The electron repulsion of FCCl from density matrices under an energy cap

FCCl lies in the yz plane, with z pointing from C to Cl and F on the +y side. It has F–C = 1.29 Å, C–Cl = 1.76 Å and ∠FCCl = 107°. Ĥ is the Coulomb Hamiltonian of 10 electrons (22 more are frozen) in 8 orbitals: 2a″² 11a′² 3a″² 12a′² 13a′² of Hartree–Fock (RHF) in cc-pVDZ, and the 3 virtual combinations closest to the STO-3G space. Its rounded integrals define a finite-basis problem, not the continuum one. Energies are in mEh, with totals counted from E(RHF) = −596.713 Eh. The Fock levels are 2a″ −754 (88% on F), 11a′ −681 (42% on Cl), 3a″ −504 (92% on Cl), 12a′ −502 (84% on Cl), 13a′ −429 (57% on C), 4a″ 124 (85% on C), 14a′ 312 (59% on C) and 15a′ 536 (68% on C). Percentages are uncertified weights of orbitals on atoms and, below, of vectors in excitations i → a of the RHF determinant (only the largest are listed).

ψ is the lowest of 606 ¹A′ states (in Cs), and A is the electron repulsion, Σ1/r_ij over pairs of the 10 active electrons (in Eh). Operators are projected on these states. Enclose ⟨A⟩ in ψ by semidefinite programs over the 583 elements of the one- and two-electron density matrices, given the electron number N, the spin S and an upper bound U on the energy. Bounds are rounded outwards. Widths are taken from the printed bounds; other table entries, intermediate steps and diagnostics use unrounded values.

On the ¹A′ states, verified factorizations give A₋ = 15.66 ≤ A ≤ A₊ = 23.18. Every state has ⟨O†O⟩ ≥ 0 for O ~ aa (D), a†a† (Q) and a†a (G), and ⟨O†O + OO†⟩ ≥ 0 for aaa (T1) and a†aa (T2). For O ~ a†a that keep its spin and spatial symmetry, the eigenstate ψ also obeys 13 Brillouin equations ⟨[Ĥ, O]⟩ = 0 (B) and, being the lowest, stability, ⟨[O†, [Ĥ, O]]⟩ ≥ 0 (St). So ⟨A⟩ lies between the extremes of A over all density matrices that pass these tests and have ⟨Ĥ⟩ ≤ U; no gap is needed. With U = −46.10, from full CI, verified dual solutions give these intervals, whose widths are in units of 0.0513, the distance from RHF's 15.8437 to the uncertified true 15.7924:
conditions | largest block | seconds | energy ≥ | ⟨A⟩ | width
D and occupations ≤ 2 | 21 | 0.43 | −4816 | [10.27, 16.14] | 110
DQ | 21 | 0.59 | −179 | [15.40, 15.96] | 11
DQG | 34 | 1.2 | −51.0 | [15.746, 15.831] | 1.7
DQG + B | 34 | 1.4 | −51.0 | [15.770, 15.804] | 0.66
DQG + T1 + T2 | 260 | 41 | −46.27 | [15.784, 15.800] | 0.31
DQG + T1 + T2 + B | 260 | 37 | −46.27 | [15.7894, 15.7949] | 0.11

B removes 60% of the DQG width. It cannot raise the energy bound, since the relaxed set is closed under orbital rotations. T1 and T2 take the distance from that bound to U from 4.9 to 0.17, for which a square-root law predicts a width of 0.085×√(0.17/4.9) ≈ 0.016; it is 0.016. Keeping occupations between 0 and 2, DQG + B gives [15.764, 15.806] without D, [15.737, 15.811] without Q and [15.43, 15.85] without G.

On states of this N and S, with the squares O†O sorted by O's spin, the DQG certificates read, with rounded multipliers, A − 15.746 ⪰ 0.00349(U − Ĥ) + squares, whose mean in ψ includes 51% from singlet G, 26% from triplet G and 11% from singlet Q; and 15.831 − A ⪰ 0.00504(U − Ĥ) + squares, whose mean in ψ includes 44% from singlet G, 33% from triplet G and 10% from singlet Q. DQG's extreme one-electron density matrices (uncertified) differ most in:
element | at the minimum | in ψ | at the maximum
11a′–14a′ | −0.066 | 0.020 | 0.100
13a′–14a′ | −0.038 | 0.025 | 0.102
2a″–4a″ | 0.096 | 0.061 | 0.044
11a′–15a′ | −0.001 | 0.021 | 0.045
The minimum has |⟨[Ĥ, O]⟩| = 120 for the rotation of 11a′ into 14a′, and a violated doublet T2 condition, led by a†(14a′) a(15a′) a(11a′). The maximum has |⟨[Ĥ, O]⟩| = 110 for the rotation of 11a′ into 14a′, and a violated doublet T2 condition, led by a†(14a′) a(15a′) a(11a′).

Looser caps give these intervals, beside the extremes over genuine states under the same cap:
cap U | all ¹A′ states (uncertified) | DQG | DQG + B | DQG + B + St
none | – | [15.58, 23.18] | [15.72, 23.12] | [15.73, 18.16]
0 (RHF) | [15.70, 15.96] | [15.68, 15.96] | [15.74, 15.88] | [15.74, 15.88]
−43.7 (CISD) | [15.765, 15.823] | [15.73, 15.85] | [15.767, 15.808] | [15.767, 15.808]
−46.10 (full CI) | [15.7910, 15.7940] | [15.746, 15.831] | [15.770, 15.804] | [15.770, 15.804]

Under the RHF and CISD caps, DQG + B gives a narrower interval than perfect knowledge of which density matrices belong to states would. With no cap, B and St leave 32% of DQG's interval, and B alone 97%. The RHF value, 15.84369, is first excluded by DQG, and DQG + T1 + T2 + B proves that correlation in this space lowers ⟨A⟩ by 0.0487 to 0.0543 Eh.